Consistent marginals for a spin-½ chain of period two with XIZ, XZX, ZZ and Z terms

Each cell n ∈ ℤ has two spins ½, with Pauli matrices (Xₙ, Yₙ, Zₙ) and (X′ₙ, Y′ₙ, Z′ₙ), and

H = Σₙ [−X′ₙZ′ₙ₊₁ − XₙZ′ₙXₙ₊₁ − 0.75 Z′ₙZₙ₊₁ + 0.25 Zₙ].

Bound the ground-state energy per cell, e, by requiring a cluster's density matrix to look translation invariant.

Gaps and percentages come from the printed, rounded numbers, unless stated otherwise.

On the consecutive sites 1, 1′, 2, 2′ (written 1…2′), sharing each term equally among its copies gives

K = −X′₁Z′₂ − X₁Z′₁X₂ − (3/4) Z′₁Z₂ + (1/8) (Z₁ + Z₂),

whose translates add up to H. The lowest of the 16 levels of K is −√13/2 ≈ −1.80278. So e ≥ −1.80278 (bounds are verified and rounded outwards). Averaged over translations, the true state has the same reduced density matrix (marginal) on sites 1, 1′ and on 2, 2′, and minimizing ⟨K⟩ under that condition raises the bound to −1.79343. To see what matters, each row below requires one more operator to have the same mean on all its copies in the cluster. Each was picked for its gain and simplicity, from up to 13 tried at that step.

operator | copies' means in the previous optimal density matrix | e ≥ | part of the full gain so far | lost if only this row is dropped (from unrounded values)
Z′ₙ | −0.60, 0.00 | −1.80278 | 0% | 0.3%
ZₙX′ₙ | 0.48, 0.00 | −1.79955 | 35% | 99%
X′ₙ | −0.34, −0.42 | −1.79433 | 90% | 38%
ZₙZ′ₙ | 0.483, 0.418 | −1.79354 | 99% | 8%

The multipliers of these conditions add terms that cancel between translates. Rounded, they give the certificate

K′ = −X′₁Z′₂ − X₁Z′₁X₂ − 0.75 Z′₁Z₂ + 0.125 Z₁ + 0.125 Z₂ − 0.005 Z′₁ + 0.005 Z′₂ + 0.093 Z₁X′₁ − 0.093 Z₂X′₂ + 0.075 X′₁ − 0.075 X′₂ + 0.027 Z₁Z′₁ − 0.027 Z₂Z′₂.

The lowest of the 16 levels of K′ is −1.79398. So e ≥ −1.79398. The last row's −1.79354 uses the multipliers before rounding, and the full −1.79343 uses all the conditions, in separate certificates.

Matrix-product states of bond dimension χ give e ≤ −1.603 (χ = 2), −1.6514 (χ = 4), −1.6578 (χ = 8) and −1.6579 (χ = 16 to 32). The best product state found has −1.5333, so the correlation energy is about 0.1246. The table's three lower bounds impose no condition, equal means for the terms of H, and equal marginals. The gap from the third to −1.6579 is given relative to the correlation energy.

best cluster tried of each length | states | no condition | terms of H | marginals | gap | time
1…2′ | 16 | −1.80278 | −1.80278 | −1.79343 | 109% | 0.3 s
1′…3′ | 32 | −1.878 | −1.793 | −1.726 | 55% | 0.03 s
1′…4 | 64 | −1.920 | −1.766 | −1.682 | 19% | 0.06 s
1…4 | 128 | −1.811 | −1.710 | −1.6657 | 6.3% | 0.3 s
1…4′ | 256 | −1.715 | −1.690 | −1.6609 | 2.4% | 4 s

Hence −1.6609 ≤ e ≤ −1.6579. The lower bound comes from the marginals on sites 1…4′, by a separate certificate that is not printed. On sites 1…4′, operators outside H close 91% of the gap left at −1.690.

uncertified mean | optimum on 4 spins | on 8 | trial state
X′ₙZ′ₙ₊₁ | 0.675 | 0.537 | 0.535
XₙZ′ₙXₙ₊₁ | 0.545 | 0.541 | 0.535
Z′ₙZₙ₊₁ | 0.497 | 0.563 | 0.567
Zₙ | −0.804 | −0.639 | −0.649
Z′ₙ | −0.530 | −0.663 | −0.684
ZₙX′ₙ | 0.374 | 0.316 | 0.337
X′ₙ | −0.360 | −0.434 | −0.447
ZₙZ′ₙ | 0.469 | 0.450 | 0.459

The optimum has entropy 0.35 bits on sites 1…2′ but 1.12 on 1, 1′, a drop that no translation-invariant state can have. On 1…4′ the drop is 0.18 bits.

With coefficient g on O = Zₙ, equal marginals within sites 1…4 and freshly optimized trial states with χ ≤ 16 give:

g | e ≥ | e ≤ | product state | gap | ⟨O⟩ at the optimum | in the trial state
0.125 | −1.602 | −1.586 | −1.473 | 14% | −0.333 | −0.490
0.25 | −1.6657 | −1.6579 | −1.5333 | 6.3% | −0.640 | −0.649
0.375 | −1.7534 | −1.7456 | −1.6025 | 5.5% | −0.748 | −0.746
0.5 | −1.8510 | −1.8430 | −1.6806 | 4.9% | −0.810 | −0.808
0.75 | −2.0635 | −2.0546 | −1.8646 | 4.7% | −0.880 | −0.877